Weighted clusters for the SU(3) Heisenberg model on the J₁–J₂ hyperoctagon lattice, J = (1, 0.5)

SU(3) spins, each with three colours, sit on the infinite J₁–J₂ hyperoctagon lattice. Its 3D cell has four sites (A1 to A4), and A2(0,1,0) is A2 shifted by (0,1,0) cells. Each cell's 18 bonds form two symmetry classes:
class 1, J₁ = 1: A1–A2(0,1,0), A1–A3(0,0,−1), A1–A4, A2–A3(1,0,0), A2–A4, A3–A4 (first neighbours, making a connected net)
class 2, J₂ = 0.5: A1–A2, A1–A2(−1,0,−1), A1–A3, A1–A3(1,1,0), A1–A4(0,1,0), A1–A4(0,0,−1), A2–A3, A2–A3(0,−1,−1), A2–A4(1,0,0), A2–A4(0,−1,0), A3–A4(−1,0,0), A3–A4(0,0,1) (second neighbours, making separate nets)
H = Σ J Pᵢⱼ counts each bond once. Pᵢⱼ swaps two sites' colours. Bound the ground-state energy per site, e.

Bounds are rounded outwards (lower ones down, upper ones up), and a tiny safety margin can shift even round values. Gaps and percentages come from the printed numbers.

Let p₁, p₂ be the means of ⟨P⟩ over each class. Then e = 1.5 p₁ + 1.5 p₂. The contents of Young diagrams with at most three rows show 3p₁ + 6p₂ ≥ −2 on a nine-arm star and 5p₁ + 4p₂ ≥ −3 on a complete multipartite graph of 1 + 1 + 4 sites (A1, A4, A2, A3, A2(0,1,0), A3(0,0,−1)). Multiplying by 1/12 and 0.25 and summing gives e ≥ −0.9167.

Any state bounds e from above. These repeat a unit along the given cell vectors, perhaps with commuting or disjoint gates on top, so that interval arithmetic can evaluate them on the infinite lattice.
optimized unit | repeated by | e ≤
four unentangled spins | (1,0,0) (0,1,0) (0,0,1) | 0.3334
one 10-site and one 6-site cluster | (2,2,0) (1,0,1) (0,1,1) | −0.0856
two 10-site clusters joined by five 3-site gates | (1,2,1) (1,1,−1) (1,−1,0) | −0.1526

For Anderson's cluster bound, spread one cell's total couplings, 6 for p₁ and 6 for p₂, over the matching terms in a cluster, to make an operator W. Averaged over its symmetry copies, ⟨W⟩ = 4e in the ground state, so e ≥ λ/4 for its lowest eigenvalue λ. The weights can be tuned, and other terms added with weights that cancel over equivalent places, since neither changes that average. These are five of 38 clusters tried with tuned weights, each the best trade-off of bound and simplicity in its size range, except IV, picked as a weaker contrast:
I, A1 with three of its nine neighbours: A1, A4, A2(0,1,0), A3(0,0,−1)
II, a tetrahedron with three of its 18 neighbours: A1, A2, A3, A4, A1(0,−1,0), A3(1,0,0), A1(0,0,1)
III, a tetrahedron with five of its 18 neighbours: A1, A2, A3, A4, A1(0,−1,0), A3(1,0,0), A1(0,0,1), A2(−1,0,0), A2(0,1,0)
IV, a class-2 triangle with six of its 19 neighbours: A1, A2, A3, A1(0,−1,0), A1(0,0,1), A2(−1,0,0), A2(0,1,0), A3(1,0,0), A3(0,0,−1)
V, a tetrahedron with seven of its 18 neighbours: A1, A2, A3, A4, A1(0,−1,0), A3(1,0,0), A1(0,0,1), A2(−1,0,0), A2(0,1,0), A3(0,0,−1), A1(−1,−1,0)

The table has certified lower bounds on e, with the number of free weights in brackets. The gap is from a row's best bound to the best trial state's energy, relative to 1.1526, that state's depth below the infinite-temperature energy 1.
cluster | sites | bonds by class | equal weights | tuned weights | added pair terms | added three-site terms | gap | seconds
I | 4 | 3+3 | −1.0001 | none free | none free | none free | 74% | <0.1
II | 7 | 6+7 | −1.1410 | −0.7333 (11) | −0.7331 (15) | −0.6893 (37) | 47% | 0.8
III | 9 | 8+10 | −1.1549 | −0.5900 (16) | −0.5884 (29) | −0.5595 (94) | 35% | 6
IV | 9 | 6+6 | −2.1124 | −1.4665 (1) | none free | −1.4626 (2) | 114% | 0.8
V | 11 | 10+13 | −0.9364 | −0.5343 (21) | −0.5339 (44) | not run | 33% | 20
On V, tuned weights close 51% of the gap from −0.9364 and added pair terms 0.051%. The 7 sites of II beat the 9 of IV by 0.7733.

Number the sites of III from 1 to 9. Each row's terms share its weight evenly.
for | terms | equal weight | mean in a ground state of that W | tuned weight
p₁ | 1–4 | 0.75 | −0.944 | 1.274
p₁ | 1–9 | 0.75 | −0.927 | 0.084
p₁ | 2–4 | 0.75 | 0.409 | 1.499
p₁ | 2–5 | 0.75 | −0.943 | 0.411
p₁ | 2–6 | 0.75 | −0.943 | 0.411
p₁ | 3–4 | 0.75 | 0.409 | 1.499
p₁ | 3–7 | 0.75 | −0.943 | 0.411
p₁ | 3–8 | 0.75 | −0.943 | 0.411
p₂ | 1–2 | 0.6 | 0.055 | 0.392
p₂ | 1–3 | 0.6 | 0.055 | 0.392
p₂ | 2–3 | 0.6 | 0.093 | 0.59
p₂ | 4–5 | 0.6 | 0.281 | 0.887
p₂ | 4–6 | 0.6 | 0.281 | 0.887
p₂ | 4–7 | 0.6 | 0.281 | 0.885
p₂ | 4–8 | 0.6 | 0.281 | 0.887
p₂ | 4–9 | 0.6 | −0.998 | 0.584
p₂ | 5–6 | 0.6 | −1.000 | 0.248
p₂ | 7–8 | 0.6 | −1.000 | 0.248
Equal weights let p₁ be −0.944 on 1–4 but 0.409 on the equivalent 3–4. Tuning gives these two terms the weights 1.3 and 1.5, and both means become −0.448 in a mixture of the tuned W's lowest states. For the Young diagrams [4,3,2], [5,3,1], [4,4,1], [5,2,2], [6,2,1], W's lowest levels are −2.3603, −2.3601, −2.3600, −2.3580, −2.3252, and no other sector goes below the least of them. With these rounded weights, interval Cholesky factorization proves W ≥ −2.3604, so e ≥ −0.5901. The table's −0.5900 comes from a separate certificate, with the weights tuned to seven decimals.

The best lower bound is the table's entry for V with added pair terms, whose certificate isn't printed. So −0.5339 ≤ e ≤ −0.1526, which is 0.4860 to 0.8673 below the unentangled state's 0.3334.
uncertified mean | optimum of cluster V | best trial state | difference × coefficient in e
p₁ | −0.4885 | −0.3478 | 0.2111
p₂ | 0.1326 | 0.2460 | 0.1701
The last column adds up to 0.3812, which differs from cluster V's gap of 0.3813 owing to rounding.

Retuning cluster III, without added terms, at other values of J₂ gives these bounds, beside its uncertified means:
J₂ | e ≥ | p₁ | p₂
−0.1 | −0.9205 | −0.56 | 0.26
0.1 | −0.7796 | −0.56 | 0.21
0.3 | −0.6656 | −0.54 | 0.17
0.7 | −0.6748 | −0.11 | −0.24
0.9 | −0.8489 | 0.02 | −0.33
1.3 | −1.2700 | 0.11 | −0.37
Used as a trial state at another J₂, the original ground state has energy e + (3p₂)(J₂ − 0.5), which can't be below that row's bound. Since e ≤ −0.1526, J₂ = 1.3 gives p₂ ≥ (−1.2700 + 0.1526)/2.4 ≥ −0.466 and J₂ = −0.1 gives p₂ ≤ (−0.9205 + 0.1526)/(−1.8) ≤ 0.427.